Ranking 4 shapes of H₈⁷⁺

Shape I: Sites 1–8 are fixed in the xy plane at (0,2), (2,2), (3,1), (3,3), (5,1), (5,3), (6,0) and (6,4), with x in units of 0.7 and y in units of 0.7√3.
Shape II: Sites 1–8 are fixed in the xy plane at (0,3), (2,3), (3,2), (3,4), (5,0), (5,2), (6,1) and (8,1), with x in units of 0.7 and y in units of 0.7√3.
Shape III: Sites 1–8 are fixed in the xy plane at (0,0), (1,1), (3,1), (4,0), (6,0), (7,1), (9,1) and (10,0), with x in units of 0.7 and y in units of 0.7√3.
Shape IV: Sites 1–8 are fixed in the xy plane at (0,0), (0,2), (0,4), (0,6), (1,1), (1,3), (1,5) and (3,3), with x in units of 0.7 and y in units of 0.7√3.
Each site holds a proton. An electron in ℝ³ has H = −½Δ − Σ Zᵢ/rᵢ in atomic units, Zᵢ being the 8 charges and rᵢ its distances to them. How do I, II, III and IV rank by the ground energy E, and by E + U with the nuclear repulsion U?

Bounds are rounded outwards (lower ones down, upper ones up). Differences and the percentage come from the printed bounds.

First, each one's point group, its repulsion, and the upper bound from an atomic orbital exp(−Zᵢrᵢ) on the best site:
I (C₂v): U = 7/1.4 + 8/√5.88 + 2/2.8 + 6/√13.72 + 2/4.2 + 3/√23.52 is in [11.72805, 11.72806]. Site 2 feels the potential 3/1.4 + 2/2.42 + 2/3.70 ≈ 3.51, and gives E ≤ −3.67.
II (C₂h): U = 7/1.4 + 8/√5.88 + 2/2.8 + 3/√13.72 + 2/4.2 + 2/√23.52 + 3/√25.48 + 1/√37.24 is in [11.47012, 11.47013]. Site 3 feels the potential 2/1.4 + 3/2.42 + 1/2.8 + 1/3.70 ≈ 3.30, and gives E ≤ −3.54.
III (C₂v): U = 7/1.4 + 6/√5.88 + 3/2.8 + 2/√13.72 + 4/4.2 + 2/√25.48 + 1/5.6 + 2/√41.16 + 1/7 is in [11.06749, 11.06750]. Site 4 feels the potential 2/1.4 + 2/2.42 + 1/2.8 + 1/3.70 + 1/4.2 ≈ 3.12, and gives E ≤ −3.38.
IV (C₂v): U = 7/1.4 + 7/√5.88 + 2/2.8 + 4/√13.72 + 2/4.2 + 3/√23.52 + 2/√37.24 + 1/√52.92 is in [11.24091, 11.24092]. Site 6 feels the potential 3/1.4 + 2/2.42 + 2/3.70 ≈ 3.51, and gives E ≤ −3.67.

By Lieb's monotonicity theorem, E can't fall if none of the 28 distances shrinks. No matching of equal nuclei does that for any two of I, II, III and IV.

Write E = −k²/2. Relative to −½Δ + k²/2, each k/rᵢ has the eigenvalue 1/n on the nth shell of Sturmians (hydrogen orbitals with exponent k) about its site. Raising these to 1/(N+1) past shell N can only strengthen the attraction, and dropping them only weaken it, so finite matrices enclose E (Birman–Schwinger). The table has these enclosures, and how many of the 6 pairs they order.
N | I | II | III | IV | by E | by E+U | time
2 | [−5.88, −2.31] | [−5.87, −2.24] | [−5.85, −2.16] | [−5.87, −2.24] | 0 | 0 | 50 ms
4 | [−4.29, −3.48] | [−4.22, −3.27] | [−4.11, −3.08] | [−4.23, −3.27] | 0 | 0 | 60 ms
6 | [−4.12, −3.93] | [−4.00, −3.77] | [−3.86, −3.56] | [−4.01, −3.72] | 1 | 2 | 0.2 s
8 | [−4.090, −4.048] | [−3.959, −3.899] | [−3.812, −3.731] | [−3.968, −3.897] | 5 | 5 | 0.4 s
12 | [−4.0811, −4.0715] | [−3.947, −3.935] | [−3.798, −3.783] | [−3.956, −3.942] | 5 | 6 | 4.9 s

N = 12 leaves open II/IV in E. The ground state is invariant under its point group, and the same shells give a floor ρ under the second invariant level. So an invariant Gaussian trial function with variance σ² has Temple's E ≥ ⟨H⟩ − σ²/(ρ − ⟨H⟩).
II: 328 functions (22 s) give E ≤ ⟨H⟩ ≤ −3.942879 and σ² ≤ 8.62×10⁻⁵; with ρ = −3.16, E(II) ≥ −3.942879 − 8.62×10⁻⁵/0.782879 ≥ −3.94299.
IV: 366 functions (24 s) give E ≤ ⟨H⟩ ≤ −3.951396 and σ² ≤ 8.65×10⁻⁵; with ρ = −3.16, E(IV) ≥ −3.951396 − 8.65×10⁻⁵/0.791396 ≥ −3.95151.

With the best bounds above, the differences in E are IV − I in [0.1199, 0.1298], II − IV in [0.00840, 0.00864] and III − II in [0.144, 0.160]. So I < IV < II < III. The widest enclosure is 5.5% of the least difference between I and III, 0.2735. Despite a smaller U, IV binds the electron better than II. The differences in E + U are IV − III in [0.004, 0.021], II − IV in [0.23760, 0.23786] and I − II in [0.1196, 0.1295]. So III < IV < II < I.